Two strictly correlated electrons in a row of two model atoms

On a continuous line, the density ρ is a sum of normalized peaks, with weights 0.9 for exp(−2|x|) and 1.1 for exp(−|x − 3|). Pairs at distance d repel with w = 1/d − 1/√(d² + 16). V is the least mean repulsion of any plan, a joint distribution of the two positions with density ρ.

Bounds on the repulsion are rounded outwards (lower ones down, upper ones up). Gaps come from the printed numbers.

Let N(x) be the mean number to the left of x. For falling, convex w, Seidl's plan is optimal (Colombo, De Pascale and Di Marino): draw t uniformly from (0, 1), and put the electrons where N(x) = t and t + 1. It keeps the count in every interval as steady as whole numbers allow. Here the electrons' territories meet at x = 1.50.

To bound its energy, cut t into K equal slices. Since w is convex, a pair's mean repulsion in a slice is at least w at its mean distance (Jensen), and at most the chord of w there, drawn across all distances that the positions' ranges allow (w at the least, if they are unbounded). For K = 5, with the chords from unrounded positions:
t | ranges of the positions | mean positions | repulsion ≥ | ≤
0 to 0.2 | −∞ to −0.45, 1.50 to 2.41 | −0.995, 2.001 | 0.133 | 0.289
0.2 to 0.4 | −0.45 to −0.09, 2.41 to 2.91 | −0.25, 2.68 | 0.139 | 0.148
0.4 to 0.6 | −0.09 to 0.15, 2.91 to 3.32 | 0.027, 3.103 | 0.126 | 0.131
0.6 to 0.8 | 0.15 to 0.56, 3.32 to 4.01 | 0.33, 3.63 | 0.110 | 0.119
0.8 to 1 | 0.56 to 1.50, 4.01 to ∞ | 0.97, 5.01 | 0.071 | 0.187

Averaging over the slices, with the last upper bound standing for V in gap/V:
K | V ≥ | V ≤ | gap/V | time
1 | 0.112 | no bound | – | <0.01 s
2 | 0.114 | 0.419 | 258% | <0.01 s
5 | 0.1158 | 0.1748 | 50% | 0.01 s
20 | 0.1178 | 0.1236 | 4.9% | 0.04 s
100 | 0.11826 | 0.11876 | 0.42% | 0.2 s
500 | 0.118320 | 0.118371 | 0.043% | 0.9 s

The dual certificate is the Kantorovich potential u, whose slope at x is the leftward force from the other electron when one is at x. With u(−∞) = 0, uncertified and from unrounded positions:
x | ρ | N(x) | the other | u′ | u
−2 | 0.020 | 0.012 | 1.6 | 0.055 | 0.096
−1.5 | 0.051 | 0.029 | 1.7 | 0.076 | 0.129
−1 | 0.13 | 0.071 | 1.9 | 0.096 | 0.172
−0.5 | 0.35 | 0.182 | 2.3 | 0.099 | 0.222
0 | 0.93 | 0.477 | 3.1 | 0.083 | 0.268
0.5 | 0.38 | 0.780 | 3.9 | 0.062 | 0.304
1 | 0.20 | 0.914 | 4.9 | 0.045 | 0.331
1.5 | 0.17 | 1.000 | −4.6 | −0.011 | 0.346
2 | 0.22 | 1.094 | −0.8 | −0.099 | 0.306
2.5 | 0.34 | 1.231 | −0.4 | −0.097 | 0.257
3 | 0.55 | 1.449 | 0.0 | −0.085 | 0.211
3.5 | 0.33 | 1.666 | 0.3 | −0.071 | 0.172
4 | 0.20 | 1.798 | 0.5 | −0.061 | 0.139
4.5 | 0.12 | 1.877 | 0.8 | −0.051 | 0.111
5 | 0.074 | 1.926 | 1.1 | −0.042 | 0.088
5.5 | 0.045 | 1.955 | 1.2 | −0.033 | 0.069
6 | 0.027 | 1.973 | 1.3 | −0.026 | 0.054
6.5 | 0.017 | 1.983 | 1.4 | −0.020 | 0.043
7 | 0.010 | 1.990 | 1.4 | −0.015 | 0.034

Moving the peaks, with their shapes fixed (K = 200):
centres | V ≥ | V ≤
0, 1.5 | 0.28651 | 0.28678
0, 2.25 | 0.18342 | 0.18366
0, 4.5 | 0.05426 | 0.05437
0, 6 | 0.029144 | 0.029217